Euler–Rayleigh sums for a finite-range well in three dimensions

(a) A particle in three dimensions has H = p² − λv, with ħ = 1, v = r² for r < 1 and v = 0 beyond. Enclose the coupling λ₁ above which it has a negative level. Also bound the next such coupling λ₂ with the same symmetry.
(b) Enclose the coupling λ₁ above which it has a negative level with angular momentum ℓ = 2. The rest is as in (a).

Bounds are rounded outwards (lower ones down, upper ones up). Gaps and percentages come from the rounded numbers as printed.

(a) The lowest state f is radial. Here ∇²f = f″ + 2f′/r, with weight r². At zero energy f ∝ 1/r outside, so f′(1) = −f(1). The regular solution of −∇²f = λvf is Σ(−λ)ᵏfₖ, with f₀ = 1, and each rⁿ in vfₖ puts rⁿ⁺²/((n + 2)(n + 3)) into fₖ₊₁. With cₖ = fₖ(1) + fₖ′(1), Σ(−λ)ᵏcₖ is entire of order ½ and equals Π(1 − λ/λⱼ). Newton's identities give sₖ = Σλⱼ⁻ᵏ, and sₖ^(−1/k) < λ₁ < sₖ₋₁/sₖ.

Order 1:
  f₁ = r⁴/20
  c₁ = 1/4
  s₁ = c₁ = 1/4
so λ₁ ≥ 4.

Order 2:
  f₂ = r⁸/1440
  c₂ = 1/160
  s₂ = c₁s₁ − 2c₂ = 1/16 − 1/80 = 1/20
so λ₁ ≥ 4.4721 and λ₁ ≤ 5.

Order 3:
  f₃ = r¹²/224640
  c₃ = 1/17280
  s₃ = c₁s₂ − c₂s₁ + 3c₃ = 1/80 − 1/640 + 1/5760 = 1/90
so λ₁ ≥ 4.4814 and λ₁ ≤ 4.5.

Order 4:
  f₄ = r¹⁶/61102080
  c₄ = 1/3594240
  s₄ = c₁s₃ − c₂s₂ + c₃s₁ − 4c₄ = 1/360 − 1/3200 + 1/69120 − 1/898560 = 29/11700
so λ₁ ≥ 4.481743 and λ₁ ≤ 4.482759.

So 4.481743 ≤ λ₁ ≤ 4.482759, a gap of 0.023% of λ₁ itself. Numerically (uncertified) λ₁ ≈ 4.4817589. On the same scale the lower bounds 4.000000, 4.472100, 4.481400 and 4.481743 miss it by 11%, 0.22%, 0.0080% and 0.00035%, and the upper bounds 5.000000, 4.500000 and 4.482759 by 12%, 0.41% and 0.022%.

Removing the first term from s₂, which works best, gives λ₂ ≥ (1/20 − 1/4.482759²)^(−1/2) ≥ 64.9, against about 73.4 (uncertified).

(b) Writing ψ = r²Yf(r), with Y a spherical harmonic, makes f a radial function in 7 dimensions, with ∇²f = f″ + 6f′/r and weight r⁶. At zero energy f ∝ 1/r⁵ outside, so f′(1) = −5f(1). The regular solution of −∇²f = λvf is Σ(−λ)ᵏfₖ, with f₀ = 1, and each rⁿ in vfₖ puts rⁿ⁺²/((n + 2)(n + 7)) into fₖ₊₁. With cₖ = fₖ(1) + fₖ′(1)/5, Σ(−λ)ᵏcₖ is entire of order ½ and equals Π(1 − λ/λⱼ).

Order 1:
  f₁ = r⁴/36
  c₁ = 1/20
  s₁ = c₁ = 1/20
so λ₁ ≥ 20.

Order 2:
  f₂ = r⁸/3744
  c₂ = 1/1440
  s₂ = c₁s₁ − 2c₂ = 1/400 − 1/720 = 1/900
so λ₁ ≥ 30 and λ₁ ≤ 45.

Order 3:
  f₃ = r¹²/763776
  c₃ = 1/224640
  s₃ = c₁s₂ − c₂s₁ + 3c₃ = 1/18000 − 1/28800 + 1/74880 = 1/29250
so λ₁ ≥ 30.81 and λ₁ ≤ 32.5.

Order 4:
  f₄ = r¹⁶/256628736
  c₄ = 1/61102080
  s₄ = c₁s₃ − c₂s₂ + c₃s₁ − 4c₄ = 1/585000 − 1/1296000 + 1/4492800 − 1/15275520 = 49/44752500
so λ₁ ≥ 30.914 and λ₁ ≤ 31.225.

So 30.914 ≤ λ₁ ≤ 31.225, a gap of 1.0% of λ₁ itself. Numerically (uncertified) λ₁ ≈ 30.9333. On the same scale the lower bounds 20.000, 30.000, 30.810 and 30.914 miss it by 35%, 3.0%, 0.40% and 0.062%, and the upper bounds 45.000, 32.500 and 31.225 by 45%, 5.1% and 0.94%.

Removing the first term from s₂, which works best, gives λ₂ ≥ (1/900 − 1/31.225²)^(−1/2) ≥ 108.1, against about 139.5 (uncertified).